Five particles with a power-law potential in one dimension: the lowest level of each permutation symmetry

Five particles of equal mass move in the one-dimensional continuum at zero total momentum, with H = Σpᵢ²/2m + Σv(rᵢⱼ) over 10 pairs and v(r) = r^(3/2). Units are ħ = m = 1. Functions of their positions are sorted by Young diagrams, from the symmetric [5] to the antisymmetric [1,1,1,1,1]. Bound the bottom E of the spectrum for each diagram. Which orderings follow?

Bounds and ranges are rounded outwards (lower ends down, upper ends up). Gaps come from the printed numbers.

Pairs. At zero total momentum H is the sum over pairs of ap² + v with a = 2/5 (Hall–Post), so an even pair is above that operator's lowest even level, and an odd pair above its lowest odd one. These are at least 0.676 and 1.828. On average, even pairs outnumber odd ones by the diagram's content, Σ(column − row).
Stars. H is also half the sum, over each choice of a central particle, of the others moving independently around it in ap² + v with a = 1/4 (Lévy-Leblond). They must fill its levels as if each column of the diagram were one kind of fermion. Let Fₙ be the sum of the lowest n, and F′ₙ the same for particles that must vanish at the centre, which see each odd level twice. A column of length n then contributes [(5 − n)Fₙ + nF′ₙ₋₁]/2. The lowest states are at or above 0.552, 1.494, 2.305, 3.083 and 3.821.
diagram | content | even, odd pairs | pairs: E ≥ | star sum | stars: E ≥
[5] | 10 | 10, 0 | 6.76 | 10 F₁ | 5.52
[4,1] | 5 | 7.5, 2.5 | 9.64 | 1.5 F₂ + F′₁ + 6 F₁ | 7.87
[3,2] | 2 | 6, 4 | 11.36 | 3 F₂ + 2 F′₁ + 2 F₁ | 10.23
[3,1,1] | 0 | 5, 5 | 12.52 | F₃ + 1.5 F′₂ + 4 F₁ | 11.04
[2,2,1] | −2 | 4, 6 | 13.67 | F₃ + 1.5 F′₂ + 1.5 F₂ + F′₁ | 13.39
[2,1,1,1] | −5 | 2.5, 7.5 | 15.40 | 0.5 F₄ + 2 F′₃ + 2 F₁ | 16.96
[1,1,1,1,1] | −10 | 0, 10 | 18.28 | 2.5 F′₄ | 22.88
Stars beat pairs for [2,1,1,1] and [1,1,1,1,1].

Upper bounds come from one determinant for each column, a product that has exactly that symmetry because the columns fill nested sets of oscillator orbitals, the lowest being exp(−r²/2s). With Q quanta, their internal kinetic energy is (Q + 2)/2s, and their potential energy is a sum of Talmi integrals Iₖ, the means of v in the densities r²ᵏ exp(−r²/2s). As v is concave in r², any tangent α + λr² lies above it, and that solvable problem bounds E from the same side (envelope theory). The gap to the best lower bound is relative to the trial state's kinetic energy.
diagram | Q | ⟨V⟩ | s | E ≤ | envelope: E ≤ | gap
[5] | 0 | 10I₀ | 0.345 | 6.78 | 7.38 | 0.69%
[4,1] | 1 | (15/2)I₀ + (5/2)I₁ | 0.362 | 9.67 | 10.45 | 0.72%
[3,2] | 2 | (23/4)I₀ + (7/2)I₁ + (3/4)I₂ | 0.374 | 12.47 | 13.37 | 21%
[3,1,1] | 3 | (19/4)I₀ + (39/8)I₁ − (3/2)I₂ + (15/8)I₃ | 0.387 | 15.10 | 16.19 | 40%
[2,2,1] | 4 | (57/16)I₀ + (91/16)I₁ − (33/16)I₂ + (45/16)I₃ | 0.394 | 17.78 | 18.93 | 54%
[2,1,1,1] | 6 | (35/16)I₀ + (535/64)I₁ − (75/8)I₂ + (475/32)I₃ − (175/16)I₄ + (315/64)I₅ | 0.41 | 22.78 | 24.22 | 60%
[1,1,1,1,1] | 10 | a sum up to I₇ | 0.431 | 32.47 | 34.28 | 69%

What follows. The bounds order 19 of the 21 pairs of diagrams, through chains of these steps: [5] is below [4,1]; [4,1] is below [3,2]; [3,2] is below [3,1,1] and [2,2,1]; [3,1,1] is below [2,1,1,1]; [2,2,1] and [2,1,1,1] are below [1,1,1,1,1]. The step from [5] to [4,1] costs between 2.860 and 2.910.